A moment hierarchy for spins 3/2 on a triangulated polyhedron with 12 vertices

All 12 sites have spin s = 3/2. H = Σ J Sᵢ·Sⱼ over 30 bonds:
J = 1 on the path 1–2–…–12, 1–4, 1–5, 1–11, 2–4, 2–11, 2–12, 3–6, 3–12, 4–6, 5–8, 5–9, 5–11, 6–8, 6–12, 7–10, 7–12, 8–10, 9–11, 10–12
It has 1.7×10⁷ states and 8 site symmetries. Enclose its ground-state energy E₀.

Bounds are rounded outwards (lower ones down, upper ones up). Gaps and percentages come from the printed bounds.

Luttinger–Tisza. As a matrix, J + diag(μ) ⪰ 0 for μ = 1.42 on {1,3,7,9}, 2.42 on {2,4,8,10} and 2.83 on {5,6,11,12}. Then H + ½Σ μSᵢ² is a sum of squares, and E₀ ≥ −½Σ μ s(s+1) = −½(4×1.42×3.75 + 4×2.42×3.75 + 4×2.83×3.75) ≥ −50.025. With s² instead, unentangled states have ⟨H⟩ ≥ −30.015.

Or split H into solvable pieces and their symmetry images, and add up the minima. S(A) sums the spins on the sites A:
  0.25 S(1,2,4)² ≥ 0.25×(1/2)×(3/2) = 0.1875; likewise S(2,3,4)², S(7,8,10)² and S(8,9,10)²
  0.25 S(1,2,11)² ≥ 0.25×(1/2)×(3/2) = 0.1875 [8 images]
  0.25 S(1,5,11)² ≥ 0.25×(1/2)×(3/2) = 0.1875; likewise S(3,6,12)², S(5,9,11)² and S(6,7,12)²
  0.25 S(2,11,12)² ≥ 0.25×(1/2)×(3/2) = 0.1875; likewise S(4,5,6)², S(5,6,8)² and S(10,11,12)²
Pairs in several pieces get their full J: 2×0.5 = 1 on 1–2, 1–5, 2–4, 2–11, 5–6, 5–11 (and pairs equivalent by symmetry). Subtract the squares' s(s+1) terms, 15×3.75 = 56.25. So E₀ ≥ 4×0.1875 + 8×0.1875 + 4×0.1875 + 4×0.1875 − 56.25 = −52.5. Luttinger–Tisza's optimum would make 0.25 S(1,5,11)² ≈ 0.16, below its minimum.

From above, couple spins of sizes a and b to c (a ⊗ b → c), step by step. In a coupled state Sᵢ acts as gᵢS(A) (projection theorem), with g = 1 at first. Joining A to B adds the energy K times the product S(A)·S(B), where K = Σ J gᵢgⱼ over the bonds between them:
  Align S(1,9,12) to 9/2: g = 1/3.
  Align S(3,7,11) to 9/2: g = 1/3.
  Align S(5,6,10) to 9/2: g = 1/3, inner bonds 1×2.25 = 2.25.
  S(5,6,10) with S₈, 9/2 ⊗ 3/2 → 3: product (12 − 24.75 − 3.75)/2 = −8.25, K = 3×1×(1/3) = 1, energy −8.25; g scales by (24.75 − 8.25)/12 = 11/8 and −3/8.
  S(1,9,12) with S(3,7,11), 9/2 ⊗ 9/2 → 4: product (20 − 24.75 − 24.75)/2 = −14.75, K = 5×1×(1/3)×(1/3) = 5/9, energy −295/36; g scales by 1/2 and 1/2.
  S(1,3,7,9,11,12) with S₄, 4 ⊗ 3/2 → 11/2: product (35.75 − 20 − 3.75)/2 = 6, K = 2×1×(1/6) = 1/3, energy 2; g scales by (20 + 6)/35.75 = 8/11 and 3/11.
  S(1,3,4,7,9,11,12) with S₂, 11/2 ⊗ 3/2 → 4: product (20 − 35.75 − 3.75)/2 = −9.75, K = 4×1×(4/33) + 1×(3/11) = 25/33, energy −325/44; g scales by (35.75 − 9.75)/20 = 13/10 and −3/10.
  S(1,2,3,4,7,9,11,12) with S(5,6,8,10), 4 ⊗ 3 → 1: product (2 − 20 − 12)/2 = −15, K = 10×1×(26/165)×(11/24) + 2×1×(39/110)×(11/24) + 2×1×(−3/8)×(26/165) = 3679/3960, energy −3679/264.
So E₀ ≤ 2.25 − 8.25 − 295/36 + 2 − 325/44 − 3679/264 < −33.516, with S = 1.

Matrix-product states of spin 0 keeping 10, 30, 100 and 300 multiplets (4 s) certify E₀ ≤ −35.925, −37.371, −37.543 and −37.548. From below, minimize ⟨H⟩ over moments that obey ⟨O†O⟩ ≥ 0 for O in a growing span of operators, and two commutator conditions that any ground state meets. Quadratics are Sᵢ·Sⱼ, Sᵢ×Sⱼ and the symmetric traceless tensors SᵢᵃSⱼᵇ (also with i = j). Gaps are relative to the best trial energy, −37.548:
  the identity and the 12 spins, which is Luttinger–Tisza with the best μ (15 moments, <0.1 s): E₀ ≥ −49.927, gap 33%
  + quadratics on the 30 bonds (213 moments, 0.2 s): E₀ ≥ −39.431, gap 5.0%
  + quadratics on 62 pairs within distance 2 (348 moments, 0.5 s): E₀ ≥ −38.833, gap 3.4%
  + quadratics on all 66 pairs (348 moments, 0.3 s): E₀ ≥ −38.821, gap 3.4%
  + ⟨[H, Sᵢ·Sⱼ×Sₖ]⟩ = 0 (348 moments, 0.3 s): E₀ ≥ −38.762, gap 3.2%
  + ⟨[O†, [H, O]]⟩ ≥ 0 (348 moments, 1 s): E₀ ≥ −38.581, gap 2.8%
So −3.2151 ≤ E₀/12 ≤ −3.1290. Entanglement gains at least −30.015 + 37.548 = 7.533, and the enclosure's width, 1.033, is 14% of that.

The quadratics gain 11.106 in reaching −38.821. That bound falls to −40.238 (13% of the gain lost) without Sᵢ·Sⱼ, falls to −46.340 (68% of the gain lost) without Sᵢ×Sⱼ and falls to −38.829 (under 1% of the gain lost) without the tensors.

Uncertified mean ⟨Sᵢ·Sⱼ⟩ in the last relaxation (trial state in brackets), for 34 of the 66 pairs:
  distance 1: −0.68 (−0.31) on 8 pairs like 1–2, −1.79 (−1.96) on 8 pairs like 1–5, −2.15 (−2.55) on 2 pairs like 2–4, −1.72 (−1.73) on 8 pairs like 2–11, −0.06 (−0.17) on 2 pairs like 5–6, −0.31 (−0.07) on 2 pairs like 5–11
  distance 2: −0.77 (−1.81) on 2 pairs like 1–3
  distance 3: −1.71 (−2.11) on 2 pairs like 1–7
The pieces' gap of 40% arises as the trial state's unrounded correlations give 0.25 S(1,2,4)² ≈ 1.2 against 0.1875, 0.25 S(1,2,11)² ≈ 0.81 against 0.1875, 0.25 S(1,5,11)² ≈ 0.82 against 0.1875 and 0.25 S(2,11,12)² ≈ 1.00 against 0.1875.

With ⟨H⟩ at most the trial energy, quadratics and commutators certify that in any ground state ⟨Sᵢ·Sⱼ⟩, averaged over the 2 pairs like 5–11, is in [−2.27, 0.88], which leaves its sign open. Likewise S(S+1) ≤ 8, so the total spin is at most 2.